Bounds on ground-state correlations in the t–J model on the Lieb lattice at n = 2/3

Spin-½ electrons move on an infinite two-dimensional lattice with sites A, B and C in each cell, and the operators c are projected so that no site is doubly occupied. Each cell's bonds, with the far end's cell offset in brackets, are A–B, A–C, B–A(1,0), C–A(0,1). Coordination numbers are 4 for A, and 2 for B and C.

  H = Σ_bonds [−t T_ij + J(S_i·S_j − (1/4) n_i n_j)],

with T_ij = Σ_σ (c†_iσ c_jσ + h.c.), n_i = n_i↑ + n_i↓ and S_i the spin at i. Here t = 1 and J = 1.5. There are n = 2/3 electrons per site, or 2 per cell, and e is the ground-state energy per site. What can be proved about ⟨S(A00)·S(B00)⟩ and ⟨T(A00,B00)⟩ and about other local means, in any ground state averaged over the translations and point symmetries of H? Sites are named by position, so B10 is site B of cell (1,0).

Bounds and proved ranges are rounded outwards (lower ends down, upper ends up), and a tiny safety margin can shift even round values. Percentages and ratios come from the printed numbers.

Averaging also over spin rotations changes none of the means bounded here. The state's expectation values (moments) have the given density, and obey four more kinds of constraint. Minimizing and maximizing a mean over all symmetric moments that do so is a semidefinite program, whose dual certifies the range.

Positivity: ⟨O†O⟩ ≥ 0 for every O on one bond, and for all linear combinations of the following. Operators are taken from windows: those of radius 0 to 3, counted in bonds, around the sites A00 B00 hold 2, 6, 12 and 24 sites. The largest supplies c_i. That of radius 2 supplies S_i; n_i; c†_i c_j; c_i c_j; ñ_i c_j; S_i c_j; S_i S_j. Here a pair i, j is a bond; ñ_i = n_i − 2/3. Adjoints and all spin components are included. Positivity is also imposed for all O on the sites B01 C10 A11 B11 C11. These involve 714 moments and give e ≥ −1.153.

Energy: a ground state lies below every trial state. Uncorrelated sites, filled at random, have energy −2/9. A Fermi sea with one fixed spin direction on each site in a tripled cell (hardly any net spin, densities that differ by up to 0.77 on equivalent sites) gives e ≤ −0.789. Separate strips holding 15/16 of the bonds, in matrix-product states of bond dimension 120, give e ≤ −1.036. So the moments' energy is held below −1.036.

Stationarity: ⟨[H, O]⟩ = 0 for every number-conserving O. A search among O of low degree gave 13 independent equations with no new moments, raising the bound to −1.152. An example follows. We write S_ij = ½ c†_i σ c_j + h.c. (σ being the Pauli matrices).
O = Σ_σ c†_iσ c_jσ − h.c., with i = B10, j = A10, gives after merging equivalent terms
  −2⟨n(A10)⟩ + 2⟨n(B10)⟩ + 2⟨T(B10,C10)⟩ − ⟨T(A10,A20)⟩ + ⟨T(B00,B10)⟩ − ⟨n(A10) T(B10,C10)⟩ + 0.75⟨n(B10) T(A10,C10)⟩ + 4⟨S(A10)·S(B10,C10)⟩ − 3⟨S(B10)·S(A10,C10)⟩ − 0.375⟨n(A10) T(B10,A20)⟩ + 0.5⟨n(B10) T(A10,A20)⟩ + 1.5⟨S(A10)·S(B10,A20)⟩ − 2⟨S(B10)·S(A10,A20)⟩ + 0.375⟨n(B00) T(A10,B10)⟩ − 0.5⟨n(A10) T(B00,B10)⟩ − 1.5⟨S(B00)·S(A10,B10)⟩ + 2⟨S(A10)·S(B00,B10)⟩ = 0.
Without stationarity, the moments found at the lowest and highest ⟨S(A00)·S(B00)⟩ make it −1.02 and 0.38.

Stability: the state is a ground state of H − μN for some chemical potential μ, so ⟨O†[H − μN, O]⟩ ≥ 0. This is imposed for linear combinations of one-site operators from the window of radius 2. Since μ is unknown, they have to conserve N. For Hermitian O it is the sum rule ⟨[O, [H, O]]⟩ ≥ 0:
  O = n(A00) gives 4⟨T(A00,B00)⟩ ≥ 0;
  O = Sᶻ(A00) gives ⟨T(A00,B00)⟩ − 4⟨S(A00)·S(B00)⟩ ≥ 0.

The table has the proved ranges as constraints are added, and then as some are weakened again.
constraints | ⟨S(A00)·S(B00)⟩ | ⟨T(A00,B00)⟩ | seconds
single bonds and energy | −0.501 to 0.021 | −0.131 to 0.708 | <0.1
positivity and energy | −0.242 to −0.082 | 0.212 to 0.523 | 3
+ stationarity | −0.234 to −0.085 | 0.217 to 0.505 | 3
+ stability | −0.234 to −0.085 | 0.217 to 0.505 | 3
all four, with the mean-field ceiling −0.789 | −0.251 to 0.037 | −0.001 to 0.517 | 3
no energy ceiling | −0.251 to 0.105 | −0.001 to 0.517 | 3
no energy ceiling and no stability | −0.251 to 0.167 | −0.517 to 0.517 | 3
For ⟨S(A00)·S(B00)⟩, stationarity narrows the range by 6.9%. With no ceiling it is 2.4 times as wide, and there stability cuts 15% of the range. For ⟨T(A00,B00)⟩, stationarity narrows the range by 7.4%. With no ceiling it is 1.8 times as wide, and there stability cuts 50% of the range.

With all constraints, the proved ranges are these, beside uncertified values.
mean | bonds apart | proved range | best trial state | mean field
⟨n(A00)⟩ | 0 | 0.605 to 0.872 | 0.754 | 0.759
⟨n(B00)⟩ | 0 | 0.564 to 0.698 | 0.623 | 0.620
⟨T(A00,B00)⟩ | 1 | 0.217 to 0.505 | 0.370 | 0.262
⟨T(A00,A01)⟩ | 2 | −0.308 to 0.332 | 0.023 | −0.041
⟨T(B00,B10)⟩ | 2 | −0.446 to 0.711 | 0.169 | 0.045
⟨T(B00,C00)⟩ | 2 | −0.200 to 0.474 | 0.247 | 0.058
⟨S(A00)·S(B00)⟩ | 1 | −0.234 to −0.085 | −0.160 | −0.099
⟨S(B00)·S(C00)⟩ | 2 | −0.239 to 0.125 | −0.014 | 0.067
⟨S(A00)·S(A01)⟩ | 2 | −0.227 to 0.250 | 0.017 | 0.146
⟨S(B00)·S(B10)⟩ | 2 | −0.349 to 0.141 | 0.018 | 0.069
⟨n(A00) n(B00)⟩ | 1 | 0.352 to 0.563 | 0.445 | 0.482
⟨n(B00) n(B10)⟩ | 2 | 0.139 to 0.568 | 0.392 | 0.428
⟨n(A00) n(A01)⟩ | 2 | 0.303 to 0.780 | 0.564 | 0.583
⟨n(B00) n(C00)⟩ | 2 | 0.154 to 0.547 | 0.370 | 0.432

The sign of the spin correlation is antiferromagnetic for ⟨S(A00)·S(B00)⟩, and left open for ⟨S(B00)·S(C00)⟩, ⟨S(A00)·S(A01)⟩ and ⟨S(B00)·S(B10)⟩. The ranges exclude none of the mean-field values. The energy itself is known to 14% of the 0.814 gained over the uncorrelated sites: −1.152 ≤ e ≤ −1.036.